Casimir inequalities for the spin-½ Heisenberg checkerboard ladder

Each cell n ∈ ℤ has spins aₙ, bₙ, cₙ and dₙ of length ½ (ħ = 1), and

H = Σₙ [aₙ·cₙ + bₙ·dₙ + cₙ·aₙ₊₁ + dₙ·bₙ₊₁ + aₙ·bₙ + cₙ·dₙ + 2 (aₙ·dₙ + bₙ·cₙ)].

Bound the ground-state energy per cell, e, in exact rationals by adding angular momenta.

Bounds and percentage ranges are rounded outwards (lower ends down, upper ends up). The gap and percentages come from the printed bounds.

Averaged over n, let x = ⟨aₙ·cₙ + bₙ·dₙ⟩/2, y = ⟨cₙ·aₙ₊₁ + dₙ·bₙ₊₁⟩/2, z = ⟨aₙ·bₙ + cₙ·dₙ⟩/2 and u = ⟨aₙ·dₙ + bₙ·cₙ⟩/2, so that e = 2x + 2y + 2z + 4u. A block here is two groups of spins, with one coupling inside each and one between them. The pairs in a group of total length A add up to [A(A + 1) − Σs(s + 1)]/2, and groups of lengths A ≥ B have a scalar product in [−B(A + 1), AB]. A block's lowest level, averaged over its images under the lattice's symmetries, is a linear inequality on the means, and a linear program combines these.

Single bonds give x ≥ −3/4, y ≥ −3/4, z ≥ −3/4 and u ≥ −3/4, so e ≥ −3/2 − 3/2 − 3/2 − 3 = −15/2 = −7.5.

Blocks of three spins:
- (a₁ + b₁ + c₁)² ≥ 3/4 (spin ½ or more) puts its three pairs' sum at or above (3/4 − 3×3/4)/2, so x + z + u ≥ −3/4 (the last optimum had −9/4).
- c₁·(b₁ + a₂) ≥ −½×(1 + 1), so y + u ≥ −1 (was −3/2).
Then e = 2(x + z + u) + 2(y + u) ≥ −3/2 − 2 = −7/2 = −3.5. An optimal point is x = 1/4, y = −1/4, z = −1/4, u = −3/4. Such blocks of four, five or six gain nothing in x, y, z and u alone.

All two-group blocks of up to six among seven consecutive spins (ordered a₁, b₁, c₁, d₁, a₂, …), with 11 unknowns, stay at −7/2.

From above, take products of blocks in which two groups at full length are coupled to their least total spin. The projection theorem gives the moments, and a bond between blocks has their product. Periods of 1 and 2 cells were searched.
- Single spins, repeated every cell: point a₁, b₁ up and c₁, d₁ down. Then x = −1/4, y = −1/4, z = 1/4 and u = −1/4, so e ≤ −3/2 = −1.5.
- Pairs, repeated every cell: couple a₁ with d₁ to a singlet, so that ⟨a₁·d₁⟩ = −3/4; likewise b₁ with c₁. Then x = 0, y = 0, z = 0 and u = −3/4, so e ≤ −3.
- Up to four spins: nothing lower was found.

Numerically, weighted clusters of 13 spins certify e ≥ −3.1126 (3 s for the best cluster tried), and a matrix-product state of bond dimension 32 certifies e ≤ −3.1080 (0.7 s). The gap between the rational bounds −7/2 and −3 is 0.500, about 16% of |e| ≈ 3.1080. By the numerical bounds, the rational lower bound's own error is 77 to 79% of that gap.

The matrix-product state has x = −0.00003, y = −0.1171, z = −0.0004 and u = −0.7183 (uncertified). Its excess over −7/2 is the sum of each inequality's slack times its multiplier:

inequality | slack | multiplier | product
x + z + u ≥ −3/4 | 0.0313 | 2 | 0.0626
y + u ≥ −1 | 0.1646 | 2 | 0.3292

These products, from the rounded means, add up to 0.3918.

With coupling J on the u bonds, e = 2x + 2y + 2z + 2Ju. Other blocks then matter too:
- c₁·(d₁ + a₂) ≥ −½×(1 + 1), so y + z ≥ −1.
- c₁·(a₁ + a₂) ≥ −½×(1 + 1), so x + y ≥ −1.
- c₁·(a₁ + d₁ + a₂) ≥ −½×(3/2 + 1), so x + y + z ≥ −5/4.

J | optimal x, y, z, u | e ≥
0 to 2 | −1/4, −3/4, −1/4, −1/4 | −5/2 − (1/2)J
2 to 4 | 1/4, −1/4, −1/4, −3/4 | −1/2 − (3/2)J